Anticommutation bounds for the Ising–Dzyaloshinskii–Moriya model on a square pyramid

With Pauli matrices X, Y, Z on 5 sites, H is the sum of
3ZᵢZⱼ + XᵢYⱼ − YᵢXⱼ on i–j = 1–2, 1–4, 1–5, 2–3, 2–5, 3–4, 3–5, 4–5
Bound its lowest eigenvalue E₀.

Bounds, including those on the stars' eigenvalues, are rounded outwards (lower ones down, upper ones up). Percentages come from the printed bounds.

The 24 terms alone give E₀ ≥ −8×3 − 16×1 = −40. If strings P anticommute in pairs, (Σ cP)² = Σ c². Split H into such groups, and add up their minima:
  3Z₁Z₂ − Y₁X₅ + X₂Y₅ ≥ −√11
  X₁Y₂ − Y₁X₄ + 3Z₁Z₅ ≥ −√11
  −Y₁X₂ + 3Z₂Z₃ − Y₂X₅ ≥ −√11
  3Z₁Z₄ + X₁Y₅ − Y₄X₅ ≥ −√11
  X₁Y₄ + 3Z₃Z₄ + X₄Y₅ ≥ −√11
  X₂Y₃ + 3Z₂Z₅ + X₃Y₅ ≥ −√11
  −Y₂X₃ − Y₃X₄ + 3Z₃Z₅ ≥ −√11
  X₃Y₄ − Y₃X₅ + 3Z₄Z₅ ≥ −√11
So E₀ ≥ −8×√11 ≥ −26.533.

Or split H into stars, each with half of each of one site's bonds. Their lowest eigenvalues are at least −4.965 for {1,2,3,4} and −6.425 for {5}, so E₀ ≥ −26.285.

From above, take a stabilizer state with Z₁Z₂ = Z₁Z₄ = Z₁Z₅ = Z₂Z₃ = −1. Then Z₃Z₄ = Z₁Z₂·Z₁Z₄·Z₂Z₃ = −1, Z₃Z₅ = Z₁Z₂·Z₁Z₅·Z₂Z₃ = −1, Z₂Z₅ = Z₁Z₂·Z₁Z₅ = +1 (frustrated) and Z₄Z₅ = Z₁Z₄·Z₁Z₅ = +1 (frustrated). The other 16 terms average 0, as each anticommutes with one of these (X₁Y₂ with Z₁Z₄, Y₁X₂ with Z₁Z₄, X₁Y₄ with Z₁Z₂, Y₁X₄ with Z₁Z₂, X₁Y₅ with Z₁Z₂, Y₁X₅ with Z₁Z₂, X₂Y₃ with Z₁Z₂, Y₂X₃ with Z₁Z₂, …). So E₀ ≤ −6×3 + 2×3 = −12.

Diagonalization certifies −14.95549 ≤ E₀ ≤ −14.95548. Relative to that upper bound, the groups are 77% off, the stars 76% and the stabilizer state 20%. A moment bound minimizes ⟨H⟩ requiring only ⟨O†O⟩ ≥ 0, for O in the span of 1 and:
  the 15 single Paulis (50 moments after symmetry): E₀ ≥ −25.255, 69% off
  the 24 terms, knowing only which anticommute (Lovász): E₀ ≥ −26.094, 74% off
  the terms, with their true products (121 moments): E₀ ≥ −16.245, 8.6% off
  + all strings on a site or bond (255 moments): E₀ ≥ −15.447, 3.3% off
  + products of touching terms (255 moments, 0.5 s): E₀ ≥ −14.95549, <0.001% off
  + products of any two terms (255 moments, 2 s): E₀ ≥ −14.95549, <0.001% off

Uncertified means of each type of term:
term | Lovász | last relaxation | a ground state
ZZ | −0.920 | −0.398 | −0.398
XY | −0.251 | −0.338 | −0.338
YX | 0.251 | 0.338 | 0.338